Slowest relaxation of a stirred mixture of 4 species

N particles react by
2A ⇌ B + C, k = 3 forward, 3 back
A + B ⇌ 2B, k = 3 forward, 3 back
A + B ⇌ 2C, k = 2 forward, 2 back
A + B ⇌ C + D, k = 1 forward, 1 back
A + C ⇌ B + C, k = 1 forward, 1 back
2B ⇌ 2D, k = 2 forward, 2 back
at rates k·nn′/N, or k·n(n − 1)/N for like reactants. Bound the master equation's least nonzero decay rate Δ, over all compositions, as N → ∞.

All bounds are rounded outwards (lower ones down, upper ones up). The percentage width comes from the printed bounds.

Write dp/dt = −Hp/N. Detailed balance holds at A:B:C:D = 1:1:1:1, so H is similar to a sum of positive terms hᵢⱼ, one for each pair of particles. Two particles: H = [[6,0,−3], [0,1,−1], [−6,−1,4]] on AA,AC,BC; H = [[6,−6,−4,−1,0], [−3,10,0,0,−4], [−2,0,4,0,0], [−1,0,0,1,0], [0,−4,0,0,4]] on AB,BB,CC,CD,DD; and H = 0 on any other pair. So a pair term has norm at most 14.083.

Upper bounds. The fractions obey a′ = −6a² − 6ab − ac + 3b² + 7bc + 2c² + cd, b′ = 3a² + ac − 7b² − 4bc + 2c² + cd + 4d², c′ = 3a² + 5ab − 3bc − 4c² − cd, d′ = ab + 4b² − cd − 4d². Near an equilibrium, linear observables are eigenfunctions up to an error of order 1/√N, so each nonzero eigenvalue x of the linearized dynamics is at least Δ. Its matrix is minus the Jacobian. For example, by composition A:B:C:D,
1:1:1:1 has [[19,−7,−11,−1], [−7,18,−2,−9], [−11,−2,12,1], [−1,−9,1,9]]/4, x(8x³ − 116x² + 485x − 477) = 0, so Δ ≤ 1.4166.

Lower bounds. H² sums products of pair terms that coincide (≥ 0), share one particle (T) or are disjoint (R ≥ 0). If T + tR ≥ κH for n particles and some fixed t, averaging over the n-subsets of N particles gives T + tR(n − 3)/(N − 3) ≥ κH(N − 2)/(n − 2). For large N the left side is at most H², so Δ ≥ κ/(n − 2).

Lower bounds on Δ as n grows. Knabe's version uses only the n-particle gap ε and the pair term's norm, and the other columns are κ/(n − 2):
n | largest matrix | gap ε of H ≥ | Knabe (ε − 14.083)/(n − 2) | t = 0 | t = 1 | t = 100 | seconds
3 | 20 | 0.492 | none | fails (≈ −6.3) | fails (≈ −6.3) | fails (≈ −6.3) | 0.02
4 | 35 | 2.161 | none | fails (≈ −3.6) | fails (≈ −2.4) | fails (≈ −0.35) | 0.02
5 | 56 | 4.139 | none | fails (≈ −2.1) | fails (≈ −0.78) | 1.375 | 0.03
7 | 120 | 7.799 | none | fails (≈ −0.81) | 0.868 | 1.399 | 0.06
10 | 286 | 12.12 | none | 0.0519 | 1.07 | 1.4070 | 0.3

So 1.4070 ≤ Δ ≤ 1.4166, a width of 0.68% of the upper bound. A worst state (uncertified) at n = 10, t = 100 has mean composition 24:23:26:27%, against 25:25:25:25% for the best equilibrium above.